Raising a lower bound with batches of operators: 7 electrons in 7 orbitals of the propargyl radical with its C1–C2 bond stretched to 2.70 Å

The propargyl radical (C₃H₃, SMILES C#C[CH2], with its heavy atoms numbered from the left), with its C1–C2 bond stretched from 1.22 to 2.70 Å. It lies in the yz plane. Bond lengths in Å: C1–H4 1.05. We keep 7 electrons in 7 localized ROHF/cc-pVDZ orbitals of the doublet, and freeze the other 14. Filled in the mean field: 1 = σ(C1–H4), 2 = sp(C2), 3 = py(C1). Half filled: 4 = px(C1). Empty: 5 = py(C2), 6 = sp(C1), 7 = σ*(C1–H4).

Let a_p and b_p remove an up and a down electron from orbital p, and E_pq = a_p†a_q + b_p†b_q. Then H = Σ h_pq E_pq + ½ Σ (pq|rs) (E_pq E_rs − δ_qr E_ps) is defined by these rounded integrals, with h_pq = h_qp and (pq|rs) = (qp|rs) = (rs|pq). Any others are set to zero. That can drop small repulsion integrals, apart from their mean field, which we add to h. With that and the rounding, this H is only a model of the active space. Energies are in millihartree.
h11 = −3213, h22 = −2281, h33 = −2662, h44 = −2712, h55 = −1761, h66 = −2843, h77 = −2150, h12 = −19, h16 = 60, h17 = −296, h26 = −190, h27 = −18, h35 = 105, h67 = −126
(11|11) = 628, (11|22) = 206, (11|33) = 499, (11|44) = 514, (11|55) = 170, (11|66) = 490, (11|77) = 591, (22|22) = 607, (22|33) = 237, (22|44) = 235, (22|55) = 531, (22|66) = 323, (22|77) = 182, (33|33) = 523, (33|44) = 485, (33|55) = 195, (33|66) = 509, (33|77) = 433, (44|44) = 555, (44|55) = 190, (44|66) = 524, (44|77) = 445, (55|55) = 602, (55|66) = 255, (55|77) = 152, (66|66) = 666, (66|77) = 413, (77|77) = 658
(12|12) = 4, (13|13) = 79, (14|14) = 82, (16|16) = 66, (17|17) = 127, (23|23) = 4, (24|24) = 3, (25|25) = 82, (26|26) = 47, (27|27) = 4, (34|34) = 27, (35|35) = 9, (36|36) = 35, (37|37) = 32, (46|46) = 37, (47|47) = 34, (56|56) = 6, (67|67) = 16
(11|12) = −16, (11|16) = −79, (11|17) = 30, (11|26) = 61, (11|27) = 19, (11|35) = −42, (11|67) = −37, (22|12) = 6, (22|16) = 31, (22|17) = 25, (22|26) = −88, (22|27) = −25, (22|35) = 29, (22|67) = 3, (33|12) = 5, (33|16) = −3, (33|17) = 92, (33|26) = 61, (33|27) = 7, (33|35) = −42, (33|67) = −22, (44|12) = 5, (44|16) = −4, (44|17) = 98, (44|26) = 64, (44|27) = 8, (44|35) = −38, (44|67) = −24, (55|12) = 2, (55|16) = 20, (55|17) = 19, (55|26) = −87, (55|27) = −22, (55|35) = 38, (55|67) = 3, (66|12) = 16, (66|16) = 44, (66|17) = 101, (66|26) = 75, (66|35) = −33, (66|67) = −26, (77|12) = −22, (77|16) = −80, (77|17) = −59, (77|26) = 49, (77|27) = 29, (77|35) = −36, (77|67) = −25
(12|16) = 15, (12|17) = 11, (12|26) = 4, (12|27) = −2, (12|67) = 2, (13|15) = −10, (13|23) = 7, (13|25) = 4, (13|36) = 18, (13|37) = 43, (13|56) = −2, (13|57) = −7, (14|24) = 7, (14|46) = 19, (14|47) = 46, (15|25) = −2, (15|36) = −2, (15|37) = −6, (16|17) = 11, (16|26) = 6, (16|27) = −5, (16|35) = 4, (16|67) = 18, (17|26) = 14, (17|27) = −12, (17|35) = −10, (17|67) = −23, (23|25) = 11, (23|36) = 9, (23|37) = 4, (23|56) = −3, (24|46) = 9, (24|47) = 4, (25|56) = −21, (25|57) = −4, (26|27) = 7, (26|35) = −15, (26|67) = −5, (27|35) = −3, (34|45) = −3, (35|67) = 4, (36|37) = 11, (36|56) = −4, (36|57) = −2, (37|57) = −5, (46|47) = 11

E₀ is the lowest energy of this finite-basis H for 7 electrons with total spin 1/2. ⟨H⟩ is linear in the moments γ_pq = ⟨E_pq⟩ and Γ(pq|rs) = ⟨E_pq E_rs⟩ − δ_qr γ_ps, the spin-free one- and two-electron reduced density matrices (RDMs). As H is real, we can take the state to be real, with γ_pq = γ_qp and Γ(pq|rs) = Γ(rs|pq) = Γ(qp|sr). Minimizing ⟨H⟩ over all values of the moments that meet a chosen set of necessary conditions is a semidefinite program, and gives a lower bound (the variational 2-RDM method, or bootstrap).

Our operators are the excitations E_pq, the triplet excitations M_pq = √6 b_p†a_q, the singlet pairs S_pq = b_q a_p + b_p a_q, the triplet pairs T_pq = √6 a_q a_p, the hole pairs S† and T†, and c_p = √2 a_p and c†. The square roots only clear fractions. Averaging a state over all directions of its spin leaves γ and Γ unchanged, so we always do so, for trial states too. Then γ and Γ determine the averages of our operators' products, through ⟨a_p†a_q⟩ = γ_pq/2, ⟨a_p†b_r†b_s a_q⟩ = [2Γ(pq|rs) + Γ(ps|rq)]/6 and ⟨a_p†a_r†a_s a_q⟩ = [Γ(pq|rs) − Γ(ps|rq)]/6, and the same with a and b exchanged.

The N-representability conditions that we impose are:
- Sum rules, two for the number of electrons and one for the total spin: Σ γ_pp = 7, Σ_r Γ(pq|rr) = 6γ_pq and Σ Γ(pq|qp) = −12.
- The square O†O has ⟨O†O⟩ ≥ 0 for every real combination O of the operators in a chosen basis, so that their moment matrix ⟨A†B⟩ is positive semidefinite. It has a block for each type of operator, and the constant 1 counts as type E. Complete blocks give the P (S, T), Q (S†, T†) and G (E, M) conditions.

For a cubic operator O, the three-body terms cancel in the anticommutator {O†, O} = O†O + OO†, which we take as its square. So ⟨{O†, O}⟩ ≥ 0 is one more condition on the same moments (Erdahl). Cubic operators in the basis get blocks of their own, with entries ⟨{A†, B}⟩. The blocks Ec and Ma hold the products E_pq c_r (spin 1/2) and M_pq a_r (spin 3/2), and if complete they give the T2 condition. Sc and Ta hold S_pq c_r (spin 1/2) and T_pq a_r (spin 3/2), and give T1. Not all are independent, as S_pq c_r + S_qr c_p + S_rp c_q = 0.

This H is small enough to diagonalize, so we do that first. To make a trial state, we take the main kets of the exact lowest state, and optimize and round their amplitudes. This trial state, which we don't normalize, gives an upper bound. In its kets, pq creates the singlet pair a_p†b_q† + a_q†b_p†, pp creates a_p†b_p†, and a lone p creates a_p†.
ψ = 200|11 22 66 4⟩ + 112|11 22 67 4⟩ − 44|11 22 33 4⟩ + 42|11 22 77 4⟩ − 29|11 55 66 4⟩ + 16|16 22 33 4⟩ − 15|11 55 67 4⟩ − 13|22 33 66 4⟩ − 12|22 66 77 4⟩ − 11|11 26 55 4⟩ − 8|22 33 67 4⟩ − 7|16 22 77 4⟩ + 7|17 22 33 4⟩ + 7|22 47 66 1⟩ − 6|11 27 55 4⟩ + 6|11 33 55 4⟩ − 5|11 55 77 4⟩ − 4|11 22 55 4⟩ − 4|11 35 66 4⟩ + 3|14 22 77 6⟩ + 2|11 26 33 4⟩ − 2|11 26 35 4⟩ + 2|11 26 77 4⟩ + 2|11 27 66 4⟩ − 2|11 35 67 4⟩ − 2|12 66 77 4⟩ + 2|14 22 33 6⟩ + 2|14 22 33 7⟩ − 2|16 33 55 4⟩ + 2|17 22 66 4⟩ + 2|33 55 66 4⟩ + 2|55 66 77 4⟩ + |11 27 33 4⟩ − |11 27 35 4⟩ − |11 35 77 4⟩ + |12 33 66 4⟩ − |12 55 66 4⟩ − |16 22 35 4⟩ + |16 55 77 4⟩ + |22 35 66 4⟩ + |22 35 67 4⟩ + |33 55 67 4⟩ − |47 55 66 1⟩
Its energy is U ≈ −11558.661, and its correlation energy, counted from the determinant of its most occupied natural orbitals, is 48. The orbitals hold 1.98, 1.96, 0.08, 1.00, 0.05, 1.52 and 0.42 electrons, each rounded separately. By the gap we mean U minus the lower bound, and by a gain or loss a rise or fall of the lower bound. We also use E₀ to judge our progress and decide when to stop.

We start with every linear and quadratic operator in the basis. The bound is then −11584.23.

For a large molecule, one solve for each operator is too slow, so here we add batches of up to 7. A candidate is an operator or small group that would give its block a negative eigenvalue at the minimizer, and its square is that of the lowest eigenvector. In each round we shortlist up to 80 candidates, by cheap estimates that use ψ. Choices are made before rounding, and ties or very near ties are broken arbitrarily. Gains, losses and computed bounds follow from the rounded gaps, so a very small gain or loss shows as zero. Moments, matrix entries, weights and other diagnostics are each rounded from unrounded values, so they can disagree in the last digits, or show as zero when small. Numbers are computed in floating point unless they are called proved. Proved bounds are rounded outwards, and the windows between them come from the printed numbers, as do percentages. By the minimizer we mean the optimal moments, taken near their analytic centre if they aren't unique.

If a square averages to −v at the minimizer, forcing it up to zero should raise the bound by about kv²/2, where k is its stiffness. A new operator often gains more than that, since it allows other squares too. One extra solve gives the stiffness of every square: 1/k = gᵀ(∇²Φ)⁻¹g, where g is the gradient of that average with respect to the independent moments, and Φ = −μ Σ log det is the interior-point solver's barrier, summed over the blocks and scalar inequalities, at the central path's point with μ = gap/200.

Candidates can overlap, if they push the minimizer the same way. With C_ij = g_iᵀ(∇²Φ)⁻¹g_j, the overlap of two is C_ij/√(C_ii C_jj), and a batch's joint estimate is the maximum of w·v − wᵀCw/2 over weights w ≥ 0. We fill batches in several ways: by violation per operator, by estimate per operator, by whatever adds most to the joint estimate per operator, and by estimate within each of the two most promising blocks, if that gives a full batch that is new. To offset the factors √6, we divide the violations in blocks Ma and Ta by 1.5 before comparing them. We then solve again for each batch and keep the best. The gains of single candidates and pairs are shown only for comparison, and the pairs are mostly those with the lowest and highest overlaps.

The dual solution is a certificate: it writes ⟨H⟩ as the bound plus nonnegative terms, such as weighted squares. A term's slack is its value in ψ, so the slacks add up to the gap and show where the bound, or ψ, falls short. In a tight certificate, an operator's square can therefore have a large weight only if the operator nearly annihilates ψ. A certificate's split into squares isn't unique, so squares that we quote in different places can come from different splits.

Round 1. The gap is 25.57.
Slack in each block or other part of the certificate, leaving out any that rounds to zero: E 7.7, M 10.0, S 2.8, S† 4.0, T 0.9, T† 0.2.
The candidates in any of the batches:
add | lowest eigenvector of the enlarged matrix | eigenvalue −v | eigenvector's square in ψ | k | kv²/2 | gain
M21a4 | M21a4 | −0.0094 | 0.10 | 120 | 0.01 | 0.00
M22a3 | M22a3 | −0.11 | 0.016 | 60 | 0.36 | 0.28
M22a4 | M22a4 | −0.11 | 0.016 | 55 | 0.33 | 0.31
M22a6 | M22a6 | −0.0092 | 0.0041 | 110 | <0.01 | 0.00
M32a5 | M32a5 | −0.16 | 0.015 | 99 | 1.3 | 1.47
M42a5 | M42a5 | −0.21 | 0.010 | 100 | 2.2 | 2.37
M53a5 | M53a5 | −0.13 | 0 | 68 | 0.57 | 0.78
M54a5 | M54a5 | −0.18 | 0.003 | 64 | 1.0 | 1.05
T13a5 | T13a5 | −0.021 | 0.026 | 140 | 0.03 | 0.04
T14a5 | T14a5 | −0.026 | 0.11 | 130 | 0.04 | 0.06
T16a7 | T16a7 | −0.014 | 0.0038 | 600 | 0.06 | 0.14
T23a5 | T23a5 | −0.17 | 0.001 | 97 | 1.4 | 1.47
T24a5 | T24a5 | −0.16 | 0.010 | 88 | 1.1 | 1.33
T25a6 | T25a6 | −0.057 | 0.0009 | 240 | 0.39 | 0.53
T26a7 | T26a7 | −0.031 | 0.026 | 220 | 0.11 | 0.09
Some pairs of them:
one | other | overlap | gain from both
M22a3 | T23a5 | 0.65 | 1.47
M22a3 | T25a6 | −0.17 | 1.01
M22a4 | T24a5 | 0.63 | 1.33
T23a5 | T24a5 | −0.54 | 4.95
The batches:
filled by | candidates | sum of estimates | joint estimate | gain
most violated | M42a5; M54a5; T23a5; T24a5; M32a5; M53a5; M22a3 | 7.93 | 8.1 | 6.25
highest estimates | M42a5; T23a5; M32a5; T24a5; M54a5; M53a5; T25a6 | 7.96 | 14 | 7.00
best joint estimate | M42a5; M32a5; M22a6; T25a6; T23a5; T24a5; T26a7 | 6.50 | 15 | 7.42
block Ta only | T23a5; T24a5; T25a6; T26a7; T16a7; T14a5; T13a5 | 3.13 | 13 | 6.85
block Ma only | M42a5; M32a5; M54a5; M53a5; M22a3; M22a4; M21a4 | 5.77 | 6.5 | 6.15
We keep M22a6, M32a5, M42a5, T23a5, T24a5, T25a6 and T26a7. Since M32a5 takes an electron from the nearly empty py(C2), and its adjoint puts an electron into the nearly full sp(C2), both nearly annihilate ψ, and its square averages to only 0.015 there. The new certificate has M32a5 in the square of M32a5 + 0.4 M22a6, with weight 11, and its cross terms with M32a5 supply −8.6 of the coefficient −30 of Γ(26|53) in ⟨H⟩.

Round 2. The gap is 18.15.
Slack by part: E 7.1, M 4.7, S 2.1, S† 3.1, T 0.4, T† 0.2, Ma 0.3, Ta 0.3.
The candidates in any of the batches:
add | eigenvector | −v | in ψ | k | kv²/2 | gain
M11a6 | 0.7 M11a6 + 0.6 M32a5 + 0.4 M22a6 | −0.0034 | 0.010 | 1100 | 0.01 | 0.03
M11a7, M41a4, M61a6, M61a7 | 0.7 M11a7 + 0.7 M61a7 − 0.3 M61a6 − 0.1 M41a4 + … | −0.041 | 0.025 | 1300 | 1.1 | 1.33
M22a4 | M22a4 | −0.042 | 0.016 | 16 | 0.01 | 0.02
M45a6 | M42a5 + 0.1 M45a6 | −0.0061 | 0.011 | 650 | 0.01 | 0.05
S11c7, S16c7, S44c1 | 0.9 S44c1 − 0.4 S16c7 − 0.09 S11c7 | −0.017 | 0.070 | 64 | 0.01 | 0.01
S25c7 | S25c7 | −0.0036 | 0.0029 | 1700 | 0.01 | 0.02
S33c6, S33c7, S44c6, S44c7 | 0.7 S33c6 − 0.5 S44c6 + 0.4 S33c7 − 0.3 S44c7 | −0.087 | 0.080 | 10 | 0.04 | 0.03
S34c1, S34c6, S34c7 | 0.8 S34c6 + 0.5 S34c1 + 0.4 S34c7 | −0.077 | 0.012 | 49 | 0.15 | 0.09
S34c6, S34c7 | 0.9 S34c6 + 0.5 S34c7 | −0.056 | 0.031 | 47 | 0.07 | 0.05
T16a7 | T16a7 − 0.1 T26a7 | −0.012 | 0.0033 | 750 | 0.05 | 0.10
T25a7 | 0.9 T25a6 + 0.5 T25a7 | −0.021 | 0.0004 | 390 | 0.09 | 0.19
Some pairs of them:
one | other | overlap | gain from both
M11a6 | M22a4 | −0.06 | 0.05
M22a4 | M45a6 | 0.24 | 0.05
S11c7, S16c7, S44c1 | S33c6, S33c7, S44c6, S44c7 | 0.39 | 0.08
S34c6, S34c7 | T25a7 | −0.14 | 0.27
The batches:
filled by | candidates | sum of estimates | joint estimate | gain
most violated | M22a4; S34c6, S34c7; S33c6, S33c7, S44c6, S44c7 | 0.12 | 0.11 | 0.10
highest estimates | M11a7, M41a4, M61a6, M61a7; T25a7; T16a7; M22a4 | 1.25 | 1.2 | 1.47
best joint estimate | M11a7, M41a4, M61a6, M61a7; T16a7; S34c6, S34c7 | 1.22 | 1.3 | 1.48
block Ma only | M11a7, M41a4, M61a6, M61a7; M22a4; M45a6; M11a6 | 1.13 | 1.2 | 1.36
block Sc only | S34c1, S34c6, S34c7; S25c7; S11c7, S16c7, S44c1 | 0.17 | 0.17 | 0.13
We keep M11a7, M41a4, M61a6, M61a7, S34c6, S34c7 and T16a7. The new certificate has M41a4 in the square of M11a7 + 0.93 M61a7 − 0.66 M32a5 − 0.09 M41a4 + …, with weight 28, and its cross terms with M41a4 supply 8.9 of the coefficient 22 of Γ(46|74) in ⟨H⟩.

Round 3. The gap is 16.67.
The candidates in any of the batches:
add | eigenvector | −v | in ψ | k | kv²/2 | gain
M31a3 | 0.8 M11a7 + 0.6 M61a7 − 0.2 M61a6 − 0.1 M31a3 + … | −0.025 | 0.010 | 2100 | 0.66 | 0.86
M31a6, M31a7, M36a7 | 0.8 M31a7 − 0.5 M31a6 − 0.3 M36a7 | −0.043 | 0.031 | 250 | 0.23 | 0.20
M45a7 | M42a5 + 0.1 M45a7 | −0.011 | 0.033 | 530 | 0.03 | 0.09
M66a7 | 0.8 M61a7 + 0.5 M11a7 − 0.3 M61a6 − 0.3 M66a7 + … | −0.011 | 0.0075 | 1600 | 0.10 | 0.35
M71a6 | 0.7 M11a7 + 0.7 M61a7 − 0.1 M61a6 + 0.09 M71a6 + … | −0.0044 | 0.011 | 3800 | 0.04 | 0.11
M76a7 | 0.7 M76a7 − 0.6 M61a7 − 0.3 M11a7 + 0.2 M61a6 + … | −0.011 | 0.0062 | 590 | 0.04 | 0.18
S24c3 | 0.9 S34c6 + 0.5 S34c7 − 0.1 S24c3 | −0.0041 | 0.031 | 57 | <0.01 | 0.01
S33c6, S33c7, S44c6, S44c7 | 0.7 S33c6 − 0.5 S44c6 + 0.4 S33c7 − 0.3 S44c7 | −0.13 | 0.080 | 11 | 0.09 | 0.09
S34c1, S45c1 | 0.7 S34c1 + 0.4 S34c6 − 0.4 S45c1 + 0.2 S34c7 | −0.039 | 0.030 | 180 | 0.14 | 0.19
T12a5 | T25a6 + 0.2 T12a5 | −0.0029 | 0.0010 | 1300 | 0.01 | 0.03
Some pairs of them:
one | other | overlap | gain from both
M66a7 | M76a7 | 0.68 | 0.36
M71a6 | T12a5 | −0.11 | 0.15
S24c3 | S34c1, S45c1 | 0.38 | 0.19
S33c6, S33c7, S44c6, S44c7 | S34c1, S45c1 | 0.07 | 0.29
The batches:
filled by | candidates | sum of estimates | joint estimate | gain
most violated | S33c6, S33c7, S44c6, S44c7; S34c1, S45c1; M31a3 | 0.89 | 0.89 | 1.13
highest estimates | M31a3; M66a7; M31a6, M31a7, M36a7; S34c1, S45c1 | 1.13 | 0.94 | 1.51
best joint estimate | M31a3; M66a7; S34c1, S45c1; M71a6; M45a7; T12a5 | 0.98 | 1.0 | 1.84
block Ma only | M31a3; M66a7; M31a6, M31a7, M36a7; M76a7; M71a6 | 1.07 | 0.86 | 1.58
block Sc only | S34c1, S45c1; S33c6, S33c7, S44c6, S44c7; S24c3 | 0.23 | 0.21 | 0.30
We keep M31a3, M45a7, M66a7, M71a6, S34c1, S45c1 and T12a5. The new certificate has M71a6 in the square of M61a7 + 0.95 M11a7 − 0.31 M61a6 − 0.19 M66a7 + 0.07 M71a6 + …, with weight 36, and its cross terms with M71a6 supply −18 of the coefficient −46 of Γ(17|67) in ⟨H⟩.

Round 4. The gap is 14.83.
Terms with most slack, taking at most one from each block: the square of E14 + 0.58 E47 + 0.32 E64 + 0.3 E74 + … with weight 52 has 2.9; the square of M17 − 0.42 M77 − 0.35 M67 + 0.31 M76 + … with weight 74 has 1.8.
The candidates in any of the batches:
add | eigenvector | −v | in ψ | k | kv²/2 | gain
M11a2, M12a6, M12a7 | 0.7 M12a6 − 0.5 M11a2 + 0.4 M11a7 − 0.3 M32a5 + … | −0.028 | 0.032 | 320 | 0.13 | 0.52
M12a6, M12a7 | 0.5 M12a6 − 0.5 M32a5 + 0.5 M11a7 + 0.3 M61a7 + … | −0.020 | 0.026 | 350 | 0.07 | 0.40
M21a2 | 0.6 M61a7 + 0.6 M11a7 + 0.4 M32a5 − 0.3 M21a2 + … | −0.0037 | 0.019 | 1300 | 0.01 | 0.05
M21a7 | 0.6 M61a7 + 0.6 M11a7 + 0.4 M21a7 + 0.2 M22a6 + … | −0.012 | 0.017 | 1200 | 0.09 | 0.22
M22a4 | M22a4 | −0.040 | 0.016 | 15 | 0.01 | 0.00
M22a7 | 0.8 M11a7 + 0.5 M61a7 + 0.3 M22a7 − 0.2 M61a6 + … | −0.0056 | 0.015 | 1400 | 0.02 | 0.11
M45a6 | M42a5 + 0.2 M45a6 + 0.1 M45a7 | −0.017 | 0.0060 | 320 | 0.05 | 0.10
M61a2 | 0.7 M61a7 + 0.6 M11a7 − 0.2 M61a6 + 0.04 M61a2 + … | −0.0028 | 0.015 | 14000 | 0.05 | 0.12
S11c6, S11c7, S66c7 | 0.8 S11c7 − 0.4 S11c6 − 0.3 S66c7 | −0.025 | 0.024 | 410 | 0.13 | 0.15
S33c6, S33c7, S44c6, S44c7 | 0.7 S33c6 − 0.6 S44c6 + 0.4 S33c7 − 0.3 S44c7 | −0.12 | 0.072 | 14 | 0.10 | 0.09
T13a5 | 0.8 T23a5 + 0.6 T13a5 | −0.016 | 0.0057 | 130 | 0.02 | 0.04
T14a5 | T24a5 + 0.1 T14a5 | −0.0029 | 0.012 | 1000 | <0.01 | 0.01
T15a7, T25a7 | 0.7 T25a6 + 0.4 T25a7 + 0.4 T15a7 + 0.3 T12a5 | −0.030 | 0.010 | 360 | 0.16 | 0.35
T23a6 | T25a6 + 0.2 T12a5 + 0.06 T23a6 | −0.0038 | 0.00052 | 1300 | 0.01 | 0.03
T23a7 | T25a6 + 0.2 T12a5 + 0.09 T23a7 | −0.0042 | 0.0031 | 1100 | 0.01 | 0.03
T25a7 | 0.8 T25a6 + 0.5 T25a7 + 0.2 T12a5 | −0.017 | 0.0007 | 390 | 0.06 | 0.15
T45a6 | T24a5 − 0.06 T45a6 | −0.0044 | 0.0089 | 1200 | 0.01 | 0.03
Some pairs of them:
one | other | overlap | gain from both
M21a2 | T25a7 | −0.34 | 0.25
T14a5 | T45a6 | 0.59 | 0.05
T23a6 | T23a7 | 0.83 | 0.04
T25a7 | T45a6 | −0.04 | 0.19
The batches:
filled by | candidates | sum of estimates | joint estimate | gain
most violated | S33c6, S33c7, S44c6, S44c7; M22a4; M45a6; T25a7 | 0.22 | 0.24 | 0.38
highest estimates | M21a7; T15a7, T25a7; M61a2; M45a6; M12a6, M12a7 | 0.42 | 0.39 | 0.90
best joint estimate | M21a7; T15a7, T25a7; M21a2; S11c6, S11c7, S66c7 | 0.39 | 0.46 | 0.94
block Ma only | M21a7; M61a2; M45a6; M11a2, M12a6, M12a7; M22a7 | 0.34 | 0.30 | 0.88
block Ta only | T15a7, T25a7; T13a5; T45a6; T23a7; T23a6; T14a5 | 0.21 | 0.20 | 0.54
We keep M21a2, M21a7, S11c6, S11c7, S66c7, T15a7 and T25a7. Since M21a7 puts an electron into the nearly full sp(C2), and its adjoint puts an electron into the nearly full σ(C1–H4), both nearly annihilate ψ, and its square averages to only 0.063 there. The new certificate has M21a7 in the square of M61a7 + 0.94 M11a7 + 0.42 M32a5 + 0.15 M21a7 + …, with weight 44, and its cross terms with M21a7 supply −25 of the coefficient −44 of Γ(12|77) in ⟨H⟩.

Round 5. The gap is 13.89.
The candidates in any of the batches:
add | eigenvector | −v | in ψ | k | kv²/2 | gain
M11a2, M12a6 | 0.7 M11a2 − 0.6 M12a6 + 0.3 M61a7 + 0.3 M32a5 + … | −0.023 | 0.030 | 340 | 0.09 | 0.15
M16a7 | 0.9 M11a7 − 0.2 M16a7 + 0.1 M21a7 + 0.1 M22a6 + … | −0.0072 | 0.019 | 1400 | 0.04 | 0.14
M26a7 | 0.8 M21a7 + 0.4 M11a7 − 0.3 M26a7 + 0.2 M61a7 + … | −0.014 | 0.017 | 450 | 0.04 | 0.11
S26c7, S66c2 | 0.7 S11c7 − 0.4 S26c7 − 0.4 S11c6 − 0.4 S66c7 + … | −0.021 | 0.021 | 640 | 0.14 | 0.20
S33c6, S33c7, S44c6, S44c7 | 0.7 S33c6 − 0.5 S44c6 + 0.4 S33c7 − 0.3 S44c7 + … | −0.14 | 0.072 | 14 | 0.14 | 0.21
S35c6 | 0.8 S11c7 − 0.4 S11c6 − 0.3 S66c7 + 0.1 S35c6 | −0.011 | 0.030 | 590 | 0.04 | 0.06
S35c7 | 0.8 S11c7 − 0.4 S11c6 − 0.3 S66c7 − 0.08 S35c7 | −0.013 | 0.035 | 450 | 0.04 | 0.06
T13a5 | 0.9 T23a5 + 0.5 T13a5 | −0.0088 | 0.0031 | 220 | 0.01 | 0.02
T15a6, T36a7, T56a7 | 0.7 T15a7 − 0.5 T25a7 + 0.4 T56a7 − 0.2 T15a6 + … | −0.031 | 0.012 | 370 | 0.18 | 0.31
T23a6 | 0.8 T25a6 + 0.4 T12a5 + 0.4 T25a7 + 0.05 T23a6 + … | −0.0023 | 0.0057 | 2000 | 0.01 | 0.03
T23a7 | 0.8 T25a6 + 0.4 T25a7 + 0.4 T12a5 + 0.1 T23a7 + … | −0.0067 | 0.0064 | 1100 | 0.02 | 0.08
T35a6 | 0.9 T26a7 + 0.4 T16a7 − 0.3 T23a5 + 0.06 T35a6 | −0.0032 | 0.026 | 990 | 0.01 | 0.03
T56a7 | 0.9 T15a7 + 0.4 T56a7 − 0.3 T25a7 + 0.2 T12a5 + … | −0.018 | 0.021 | 350 | 0.06 | 0.08
Some pairs of them:
one | other | overlap | gain from both
M26a7 | T56a7 | 0.21 | 0.17
S35c6 | S35c7 | 0.98 | 0.06
T13a5 | T15a6, T36a7, T56a7 | −0.15 | 0.39
T23a6 | T23a7 | 0.77 | 0.08
The batches:
filled by | candidates | sum of estimates | joint estimate | gain
most violated | S33c6, S33c7, S44c6, S44c7; S35c7; T56a7; S35c6 | 0.28 | 0.24 | 0.46
highest estimates | S26c7, S66c2; T15a6, T36a7, T56a7; M11a2, M12a6 | 0.41 | 0.32 | 0.66
best joint estimate | S26c7, S66c2; M26a7; T15a6, T36a7, T56a7; M16a7 | 0.40 | 0.39 | 0.77
block Sc only | S26c7, S66c2; S35c7; S33c6, S33c7, S44c6, S44c7 | 0.32 | 0.31 | 0.52
block Ta only | T15a6, T36a7, T56a7; T23a7; T13a5; T23a6; T35a6 | 0.23 | 0.23 | 0.49
We keep M16a7, M26a7, S26c7, S66c2, T15a6, T36a7 and T56a7. The new certificate has M16a7 in the square of M11a7 + 0.6 M61a7 + 0.39 M32a5 + 0.38 M21a7 − 0.13 M16a7 + …, with weight 40, and its cross terms with M16a7 supply 12 of the coefficient 30 of Γ(12|16) in ⟨H⟩.

With 35 operators added, the bound is −11571.78 and the gap is 13.12. We stop here, because none of the batches that we try next would close even a twentieth of the gap.

Gains from completing one block: Ma → 4.09; Sc → 5.05; Ta → 0.69.
Completing every cubic block would leave a gap of 3.33.

The sum-of-squares certificate for the conditions that we chose, rounded to rational numbers and verified in exact arithmetic, proves E₀ ≥ −11571.78. These are some of its main squares:
weight | operator | slack
256 | E55 + 0.97 E22 − 0.44 E26 − 2 + … | 0.3
77 | S17 − 0.74 S77 − 0.46 S16 + 0.22 S66 + … | 0.4
61 | S67 − 0.68 S77 − 0.46 S66 + 0.08 S27 + … | 0.3
58 | M11a7 + 0.79 M61a7 + 0.32 M32a5 + 0.21 M21a7 + … | 1.2
16 | S11c7 − 0.53 S11c6 − 0.42 S66c7 − 0.31 S26c7 + … | 0.5
4.3 | M61a7 − 0.92 M21a7 − 0.61 M61a6 − 0.37 M32a5 + … | 0.1
The operator S67 − 0.5 S66 takes an electron from the combination of orbitals φ7 − 0.5φ6 (where φ_p is orbital p), which holds only 0.018 electrons. So its square averages to only 0.020 in ψ, against 0.72 for S67 alone.
To see why S11c7 and S11c6 go together, note that S11c7|11 22 67 4⟩ = S11c6|11 22 66 4⟩. These kets have amplitudes 112 and 200 in ψ, so they cancel in S11c7 − 0.56 S11c6. Its square averages to 0.094 in ψ, against 1.7 for S11c7 alone.
Note that M61a7|11 22 77 4⟩ = M61a6|11 22 67 4⟩. These kets have amplitudes 42 and 112 in ψ, so they cancel in M61a7 − 0.38 M61a6. Its square averages to 0.027 in ψ, against 0.17 for M61a7 alone.

With the trial state, we have proved −11571.78 ≤ E₀ ≤ −11558.66, a window of 13.12, or 27% of ψ's correlation energy. Our earlier diagonalization gave E₀ ≈ −11559.28, so the lower bound is off by 12.50 and the upper by 0.62.